Free energy of the spin-½ Heisenberg antiferromagnet on the square lattice with two types of bond at T = 8

The infinite square lattice has a site at each integer (x,y). Sites that differ by (1,0) share a bond of type 1, and those that differ by (0,1) share a bond of type 2. Each site has Pauli matrices σ = (X, Y, Z), and H is the sum of σᵢ·σⱼ over bonds of type 1 and 2 σᵢ·σⱼ over bonds of type 2. Bound f = −T ln tr e^(−H/T) per site.

Bounds are rounded outwards (lower ones down, upper ones up). Gaps and their scale Δ come from the printed numbers, and Δ is rounded up.

Cover the lattice with copies of a tile of N sites. The product of their Gibbs states gives Nf ≤ −T ln tr e^(−H_tile/T) + ⟨cut bonds⟩ (Gibbs–Bogoliubov). For a lower bound, put bonds related by H's symmetries in one class, and divide each coupling in the tile by the share of its class that the tiles keep. H is then the mean of that tiling's symmetric images, and as f is concave in H, Nf is at least the scaled tile's free energy.

The tile 1 = (0,0), 2 = (0,1), repeated by (1,0) and (0,2), has these levels.
total spin 0: −6
total spin 1: 2
The trace is e^(3/4) + 3e^(−1/4) ≈ 4.4534, and the cut bonds average zero, so f ≤ −5.9746. It lacks a class of bond, and so gives no lower bound.

The tile 1 = (0,−1), 2 = (0,0), 3 = (0,1), repeated by (1,0) and (0,3), has these levels.
total spin 1/2: −8, 0
total spin 3/2: 4
The trace is 2e^(1) + 2 + 4e^(−1/2) ≈ 9.8627, so f ≤ −6.1033.

The tile 1 = (0,−1), 2 = (0,0), 3 = (0,1), 4 = (0,2), repeated by (1,0) and (0,4), has these levels.
total spin 0: −6 − 4√3, −6 + 4√3
total spin 1: −2 − 4√2, −2, −2 + 4√2
total spin 2: 6
The trace is e^(1.616) + 3e^(0.9571) + 3e^(1/4) + e^(−0.116) + 3e^(−0.457) + 5e^(−3/4) ≈ 21.849, so f ≤ −6.1683.

The tile 1 = (0,−2), 2 = (0,−1), 3 = (0,0), 4 = (0,1), 5 = (0,2), repeated by (1,0) and (0,5), has these levels.
total spin 1/2: the characteristic polynomial has the factor E³ + 16E² − 16E − 384, and the levels are −15.423, −4 − 4√2, −5.287, −4 + 4√2, 4.710
total spin 3/2: −2 − 2√5, 2 − 2√5, −2 + 2√5, 2 + 2√5
total spin 5/2: 8
With them unrounded, the trace is 2e^(1.93) + 2e^(1.21) + 4e^(0.81) + 2e^(0.66) + 4e^(0.31) + … ≈ 48.403, so f ≤ −6.2072.

The tile 1 = (0,−2), 2 = (0,−1), 3 = (0,0), 4 = (0,1), 5 = (0,2), 6 = (0,3), repeated by (1,0) and (0,6), has these levels.
total spin 0: the characteristic polynomial has the factor E⁴ + 24E³ + 24E² − 1184E − 1008, and the levels are −19.949, −9.482, −6, −0.849, 6.279
total spin 1: −16.016, −11.372, −8.114, −6.982, −3.883, 0.344, 3.059, 5.254, 7.709
total spin 2: 2 − 4√3, −2, 2, 6, 2 + 4√3
total spin 3: 10
With them unrounded, the trace is e^(2.49) + 3e^(2.00) + 3e^(1.42) + e^(1.19) + 3e^(1.01) + … ≈ 107.226, so f ≤ −6.2332.

These are the bounds from the tiles found to keep the most squared coupling, with times that leave out that search.
N | bonds kept | f ≥ | f ≤ | time
2 | 1 of 4 | – | −5.9746 | <0.01 s
3 | 2 of 6 | – | −6.1033 | <0.01 s
4 | 3 of 8 | – | −6.1683 | <0.01 s
5 | 4 of 10 | – | −6.2072 | <0.01 s
6 | 5 of 12 | – | −6.2332 | <0.01 s
7 | 6 of 14 | – | −6.2518 | 0.01 s
8 | 10 of 16 | −7.0478 | −6.2648 | 0.04 s
9 | 8 of 18 | – | −6.2765 | 0.04 s
10 | 13 of 20 | −6.9758 | −6.3035 | 0.2 s
12 | 16 of 24 | −6.9330 | −6.3293 | 3 s

Now order the sites by y, then x. Give each a shield, a few earlier sites, and let h be its bonds to earlier sites. By strong subadditivity, f is at least the mean over sites of ⟨h⟩ − T[S(site and shield) − S(shield)]. Each term alone is at least −T ln λmax(R), where R is e^(−h/T) traced over the site.
(0,0) has the earlier neighbours (−1,0), (0,−1), and R has eigenvalues 2.061, 2.354 (×3). Its shield then grows by (1,−1), (2,−1), (−2,0), (3,−1).
So −8 ln(2.354) gives f ≥ −6.85. The Markov entropy decomposition instead minimizes that mean over density matrices that agree wherever their images under H's symmetries overlap, with shields grown to k sites. Its gap to the best tiling's f ≤ −6.3293 is given relative to Δ = 1.07, the most that the best lower bound lets f lie below −T ln 2.
k | unknown averages | f ≥ | gap/Δ | time
2 | 3 | −6.8003 | 44% | 0.05 s
3 | 8 | −6.6250 | 28% | 0.05 s
4 | 26 | −6.6111 | 26% | 0.08 s
5 | 64 | −6.6090 | 26% | 0.2 s
6 | 298 | −6.6084 | 26% | 2 s

These are some uncertified averages in the density matrices that attain those bounds, with a dash where none of them holds the sites.
average | k = 2 | k = 3 | k = 6
⟨XX⟩ on (0,0), (1,0) | −0.237 | −0.151 | −0.139
⟨XX⟩ on (0,0), (0,1) | −0.307 | −0.304 | −0.301
⟨ZZ⟩ on (0,0), (1,−1) | 0.320 | 0.092 | 0.060
⟨ZZ⟩ on (−1,0), (1,−1) | – | −0.325 | −0.012

For comparison, the high-temperature series −T ln 2 − (15/2)T⁻¹ − 9T⁻² + (101/4)T⁻³ is no bound. It is set beside the bounds on f here.
T | k = 5 ≥ | tiles ≤ | series
32 | −22.425 | −22.366 | −22.423
16 | −11.594 | −11.472 | −11.588
8 | −6.609 | −6.329 | −6.574
4 | −4.977 | −4.266 | −4.816
2 | −5.133 | −3.711 | −4.230